Weighted cluster bounds for the ionic t–V model on the simple cubic lattice at n = 5/6

Spinless fermions move on an infinite three-dimensional lattice with sites A and B in each cell. Each cell's bonds, with the far end's cell offset in brackets, are A–B, B–A(1,0,0), B–A(0,1,0), B–A(0,0,1), B–A(0,1,1), A–B(1,−1,−1). Each site has six bonds.

  H = Σ_bonds [−t T_ij + V n_i n_j] + Σ_sites ε n_i,

with T_ij = c†_i c_j + h.c. and n_i = c†_i c_i. Here t = 1 and V = 2; ε = −0.5 on A; ε = 0.5 on B. There are n = 5/6 fermions per site, or 5/3 per cell, and e is the ground-state energy per site. How well do clusters of 2 to 14 sites bound e from below?

Bounds are rounded outwards (lower ones down, upper ones up), and levels are rounded down unless marked “about”. Unless stated otherwise, gaps and percentages come from the printed numbers.

Single bonds. Sharing each site's terms equally among its bonds writes H as a sum of two-site operators h.
  6 per cell (1 = A, 2 = B): h = −T_12 + 2 n_1 n_2 − (1/12) n_1 + (1/12) n_2. With N = 0 to 2 fermions the lowest levels are 0, −(1/12)√145 ≥ −1.0035 and 2.
A bond holds N = 5/3 on average, and the cheapest mixture has N = 1 and 2, with weights 1/3 and 2/3, so e ≥ 3 × [1/3 × (−1.0035) + 2/3 × (2)] = 2.9965.

Upper bounds come from trial states. Uncorrelated sites, filled at random so as to minimize just the on-site terms, have energy 47/12. A Hartree–Fock state with about equal densities on equivalent sites gives e ≤ 3.4833. Separate rods holding 13/18 of the bonds, in matrix-product states of bond dimension 50, give e ≤ 3.5659. A gap is the distance from a lower bound to 3.4833, relative to the energy 47/12 − 3.4833 ≈ 0.4334 gained over the uncorrelated sites.

Anderson's clusters. Averaging a ground state over the lattice's symmetries keeps its energy and gives equivalent terms equal means. So if a cluster operator h has the same total coefficient, for each type of term, as one cell of H − μ Σ n_i, then 2e − (5/3)μ = ⟨h⟩, which is at least the lowest level λ of h over all sectors of particle number. Each bound has its own best μ, and a cluster's means refer to a mixture of the lowest states of h with the right density. The table gives the lower bound on e when each total is shared equally, and when the shares are optimized. Sites are named by position, so B100 is site B of cell (1,0,0).
row | sites | shape | bonds | largest sector | equal weights | optimized | gap | seconds
(a) | A000 B000 A001 | path | 2 | 3 | 2.9965 | 2.9965 | 112% | <0.1
(b) | A011 B011 B100 A111 | 4-ring | 4 | 6 | 2.9965 | 2.9965 | 112% | <0.1
(c) | A000 B000 A001 A100 | star | 3 | 6 | 2.9965 | 2.9965 | 112% | <0.1
(d) | A011 B011 A012 B100 A111 | 4-ring, one dangling site | 5 | 10 | 2.7032 | 2.9965 | 112% | <0.1
(e) | A000 B000 A001 A010 A011 | star | 4 | 10 | 2.9965 | 2.9965 | 112% | <0.1
(f) | A011 B011 A012 B100 B101 A111 | two 4-rings | 7 | 20 | 2.6816 | 2.9965 | 112% | <0.1
(g) | A000 B000 A001 A010 A011 A100 | star | 5 | 20 | 2.9965 | 2.9965 | 112% | <0.1
(h) | A011 B011 A012 B100 A101 B101 A111 | three 4-rings | 9 | 35 | 2.9669 | 3.0831 | 92% | 0.1
(i) | A011 A100 B100 A101 A110 A111 A200 | star | 6 | 35 | 3.0035 | 3.0035 | 111% | 0.1
(j) | B010 A011 B011 A021 B100 A110 B110 A111 | six 4-rings | 12 | 70 | 3.1922 | 3.1922 | 67% | <0.1
(k) | A011 B011 A100 B100 A101 A110 A111 A200 | 4-ring, four dangling sites | 8 | 70 | 2.1900 | 3.0742 | 94% | 0.1
(l) | A010 B010 A011 B011 A021 B100 A110 B110 A111 | six 4-rings, one dangling site | 13 | 126 | 2.9746 | 3.2034 | 65% | 0.2
(m) | A011 B011 A022 B100 B101 B110 A111 B111 B200 | two 4-rings, three dangling sites | 10 | 126 | 2.0568 | 3.1768 | 71% | 0.2
(n) | A011 B011 A012 B012 A022 B100 B101 A111 B111 A112 | seven 4-rings | 15 | 252 | 2.9727 | 3.2246 | 60% | 0.4
(o) | A011 B011 A012 A021 B100 B101 B110 A111 B111 B200 | three 4-rings, two dangling sites | 12 | 252 | 1.8982 | 3.2276 | 59% | 0.4
(p) | B011 A012 B012 A021 B021 A022 B101 B110 A111 B111 A112 A121 | eleven 4-rings | 20 | 924 | 3.1210 | 3.2695 | 49% | 0.8
(q) | A011 B011 A100 B100 A101 B101 A110 B110 A111 B111 A200 B200 | four 4-rings, two dangling sites | 15 | 924 | 1.3178 | 3.2811 | 47% | 1
(r) | A011 B011 A012 B012 A021 B021 A022 B100 B101 B110 A111 B111 A112 A121 | twelve 4-rings | 23 | 3432 | 2.8953 | 3.2934 | 44% | 6
(s) | A011 B011 A012 A021 A100 B100 A101 B101 A110 B110 A111 B111 A200 B200 | six 4-rings, two dangling sites | 19 | 3432 | 1.9586 | 3.2965 | 43% | 8
With equal weights (d), (f), (h), (k), (l), (m), (n), (o), (p), (q), (r) and (s) each lose to some smaller cluster. Optimized, (l) with 9 sites beats every equal-weight row. At equal size, optimized (o) beats (n), (q) beats (p) and (s) beats (r) despite having fewer bonds.

Number the sites as listed, from 1. Row (l) has bonds 12 23 25 27 34 36 45 49 58 67 69 78 89. In its certificate, at μ = 13.67, h is the sum over rows of the coefficient times the average of the operators.
operators | equal share | mean at equal shares (uncertified) | optimized coefficient, rounded
T_ij, total −6:
  T_12 | 1/13 | 0.16 | −0.38
  T_23, T_25, T_27 | 3/13 | 0.46 | −1.66
  T_34, T_36, T_45, T_58, T_67, T_78 | 6/13 | 0.15 | −2.8
  T_49, T_69, T_89 | 3/13 | 0.31 | −1.16
n_i n_j, total 12:
  n_1 n_2 | 1/13 | 0.50 | 1.03
  n_2 n_3, n_2 n_5, n_2 n_7 | 3/13 | 0.39 | 3.39
  n_3 n_4, n_3 n_6, n_4 n_5, n_5 n_8, n_6 n_7, n_7 n_8 | 6/13 | 0.79 | 5.69
  n_4 n_9, n_6 n_9, n_8 n_9 | 3/13 | 0.58 | 1.89
n_i on A, total −14.17:
  n_1 | 1/5 | 0.99 | −1.23
  n_3, n_5, n_7 | 3/5 | 0.87 | −10.61
  n_9 | 1/5 | 0.67 | −2.33
n_i on B, total −13.17:
  n_2 | 1/4 | 0.51 | −5.08
  n_4, n_6, n_8 | 3/4 | 0.91 | −8.09
With 0, 1, 2, … fermions the lowest levels are about 0.00, −5.63, −9.07, −11.99, −14.56, −15.92, −16.26, −16.377, −16.376, −15.34. The proved minimum gives e ≥ [−16.3774 + 13.67 × 5/3]/2 ≥ 3.2029. A separate certificate, not shown, has less rounded coefficients, and its own minimum over all particle numbers gives 3.2034. Equal weights let ⟨n_3 n_4⟩ exceed ⟨n_2 n_3⟩ by 0.40, and the optimum brings both to about 0.67.

Reweighting (l) gains 0.2288, or 45% of its gap at equal weights. By the unrounded bounds of separate runs, reweighting only n_i gives 99% of that gain, only n_i n_j gives 96% and only T_ij gives 42%. Reweighting all but n_i gives 98%, all but n_i n_j gives over 99% and all but T_ij gives 99%.

The gap 0.2799 of (l) splits among the terms of H by the difference of their uncertified means:
term | coefficient per site | mean in the bound | in the best trial state | part of the gap
T_ij | −3 | 0.2693 | 0.1991 | 0.211
n_i n_j | 6 | 0.6707 | 0.6832 | 0.075
n_i on A | −0.25 | 0.8591 | 0.8701 | −0.003
n_i on B | 0.25 | 0.8076 | 0.7966 | −0.003

Result: 3.2965 ≤ e ≤ 3.4833, a gap of 43%. The lower bound comes from row (s), by a separate certificate that is not shown.